Cutting a C₂₀H₁₄ hydrocarbon with four hexagons into fragments: lower bounds in the Hubbard model

The molecule is C₂₀H₁₄, with the SMILES C=CC1=C2C(=CC3=CC=CC4=CC=CC2=C43)C(=C)C=C1. Its 20 carbons, numbered in that order, have one π orbital each, and the 23 bonds are 1–2–…–16, 17–18, 19–20, 3–20, 4–15, 5–17, 7–16, 11–16 and 17–19. The Hamiltonian is H = −t Σ hᵢⱼ + U Σ nᵢ↑nᵢ↓, where hᵢⱼ = Σσ (c†ᵢσ cⱼσ + h.c.) hops along a bond. Here t = 1 and U = 8, so energies are in units of t.

We bound E₀, the lowest energy of this finite lattice model with 20 π electrons, using interacting pieces of at most six atoms.

Bounds are rounded outwards (lower ones down, upper ones up). Gaps and percentages come from the printed numbers.

From above, the best determinant found, which breaks spin symmetry with |n↑ − n↓| up to 0.97, gives −5.621 and a matrix-product state of bond dimension 300 gives E₀ ≤ −7.220, with a hopping energy of −13.8. For a lower bound, put xᵢ = nᵢ − 1 and qᵢ = xᵢ²/2. Since Σxᵢ = 0, the on-site terms equal 8Σqᵢ. If H is cut into pieces, E₀ is at least the sum of their lowest eigenvalues, each taken over all electron numbers N and spins S (Anderson's bound).

Start with the bonds. Each term is shared equally among those of the 23 pieces that contain it. Like pieces share a row.

piece | how many | N, S | energy ≥
−h₁₂ + 8q₁ + 4q₂ | 1 | 2, 0 | −0.6056
−h₂₃ + 4q₂ + (8/3)q₃ | 9 | 2, 0 | −0.9368
−h₃₄ + (8/3)(q₃ + q₄) | 7 | 2, 0 | −1.0704
−h₈₉ + 4(q₈ + q₉) | 5 | 2, 0 | −0.8285
−h₁₇,₁₈ + (8/3)q₁₇ + 8q₁₈ | 1 | 2, 0 | −0.6667

So E₀ ≥ −0.6056 − 9×0.9368 − 7×1.0704 − 5×0.8285 − 0.6667 = −21.3388. The pieces' ground states disagree: ⟨q₁₇⟩ is 0.050 in {17, 18} but 0.111 in {5, 17} (the trial state has 0.049). Moving a little of a term to the piece where it contributes the higher energy raises the sum.

The next table tunes the shares, then adds a free-electron piece that spans the whole graph (its minimum is −Σ|one-electron levels|), and then lets overlapping pieces trade terms Sᵢ·Sⱼ, xᵢxⱼ and longer hops that cancel in the sum. A piece that lies inside a larger one is dropped. A linking piece is a bond that those rings miss, with its neighbours if that makes at most six.

pieces | how many | atoms in each | equal | tuned | free piece | trades | gap/hopping energy | seconds
bonds | 23 | 2 | −21.34 | −20.97 | −18.62 | −18.62 | 83% | 4.5
stars (an atom and its neighbours) | 18 | 3–4 | −11.72 | −9.16 | −9.16 | −9.01 | 13% | 6.0
connected triples | 34 | 3 | −13.29 | −11.16 | −11.16 | −11.09 | 28% | 13
hexagons with linking pieces | 6 | 4–6 | −9.93 | −9.29 | −9.29 | −9.21 | 14% | 13
connected sets of four | 59 | 4 | −12.90 | −8.87 | −8.87 | −8.54 | 9.6% | 130
bonds with all their neighbours | 21 | 4–6 | −11.16 | −8.35 | −8.35 | −8.10 | 6.4% | 98

For the bonds with all their neighbours, the three steps remove 71%, 0% and 6% of the equal shares' gap. The stars end above the hexagons with linking pieces, although the latter have up to six atoms.

Here is a whole certificate on the stars, with the shares from the column “tuned” rounded. A piece's slack is its mean in the trial state less its bound.

piece | copies | N, S | energy ≥ | slack
−h₁₂ − 0.6h₂₃ + 8q₁ + 7.4q₂ − 0.1q₃ | 1 | 3, 1/2 | −0.649 | 0.024
−0.4h₂₃ − 0.5h₃₄ − 0.6h₃,₂₀ + 0.6q₂ + 7.5q₃ + q₂₀ | 1 | 4, 1 | −0.569 | 0.165
−0.5(h₃₄ + h₄₅ + h₄,₁₅) + 0.7q₃ + 7.6q₄ + 0.2q₅ + 0.4q₁₅ | 1 | 4, 1 | −0.563 | 0.175
−0.4h₃,₂₀ − 0.5h₁₉,₂₀ − 0.1q₃ + 1.5q₁₉ + 6q₂₀ | 1 | 2, 0 or 4, 0 | −0.372 | 0.070
−0.5h₄₅ − 0.7h₅₆ − 0.4h₅,₁₇ + 0.3q₄ + 7.4q₅ + 1.9q₆ − 0.1q₁₇ | 1 | 3, 1/2 or 5, 1/2 | −0.644 | 0.163
−0.5(h₄,₁₅ + h₁₅,₁₆) − 0.6h₁₄,₁₅ + 0.1q₄ + 1.3q₁₄ + 7.3q₁₅ + 0.4q₁₆ | 1 | 4, 1 | −0.630 | 0.163
−0.3(h₅₆ + h₆₇) + 0.5q₅ + 4.3q₆ − 0.1q₇ | 1 | 2, 0 or 4, 0 | −0.260 | 0.075
−0.6(h₅,₁₇ + h₁₇,₁₉) − h₁₇,₁₈ − 0.1q₅ + 8.2q₁₇ + 8q₁₈ + 0.8q₁₉ | 1 | 4, 1 | −0.789 | 0.083
−0.7h₆₇ − 0.6h₇₈ − 0.5h₇,₁₆ + 1.8q₆ + 8q₇ + 1.2q₈ − 0.1q₁₆ | 1 | 4, 1 | −0.681 | 0.169
−0.4(h₇₈ + h₈₉) − 0.1q₇ + 5.8q₈ + 0.8q₉ | 1 | 3, 1/2 | −0.330 | 0.076
−0.5(h₇,₁₆ + h₁₁,₁₆ + h₁₅,₁₆) + 0.2q₇ + 0.4(q₁₁ + q₁₅) + 7.8q₁₆ | 1 | 4, 1 | −0.569 | 0.169
−0.6h₈₉ − 0.5h₉,₁₀ + q₈ + 6.4q₉ + 0.7q₁₀ | 1 | 3, 1/2 | −0.500 | 0.097
−0.5h₉,₁₀ − 0.4h₁₀,₁₁ + 0.8q₉ + 6q₁₀ − 0.1q₁₁ | 1 | 2, 0 or 4, 0 | −0.411 | 0.097
−0.6(h₁₀,₁₁ + h₁₁,₁₂) − 0.5h₁₁,₁₆ + 1.3(q₁₀ + q₁₂) + 7.8q₁₁ − 0.1q₁₆ | 1 | 4, 1 | −0.636 | 0.152
−0.4h₁₁,₁₂ − 0.5h₁₂,₁₃ − 0.1q₁₁ + 5.7q₁₂ + 0.8q₁₃ | 1 | 2, 0 or 4, 0 | −0.426 | 0.100
−0.5(h₁₂,₁₃ + h₁₃,₁₄) + q₁₂ + 6.3q₁₃ + 0.7q₁₄ | 1 | 3, 1/2 | −0.418 | 0.075
−0.5h₁₃,₁₄ − 0.4h₁₄,₁₅ + 0.9q₁₃ + 6q₁₄ − 0.1q₁₅ | 1 | 2, 0 or 4, 0 | −0.404 | 0.098
−0.4h₁₇,₁₉ − 0.5h₁₉,₂₀ − 0.1q₁₇ + 5.7q₁₉ + q₂₀ | 1 | 2, 0 or 4, 0 | −0.412 | 0.091

So E₀ ≥ −0.649 − 0.569 − 0.563 − 0.372 − 0.644 − 0.630 − 0.260 − 0.789 − 0.681 − 0.330 − 0.569 − 0.500 − 0.411 − 0.636 − 0.426 − 0.418 − 0.404 − 0.412 = −9.263. The slacks add up to 2.042, which is this certificate's gap up to rounding, and 9% of that lies in the piece on {3, 4, 5, 15}. The best entry in the table of all the cuts gives −8.10 ≤ E₀ ≤ −7.220.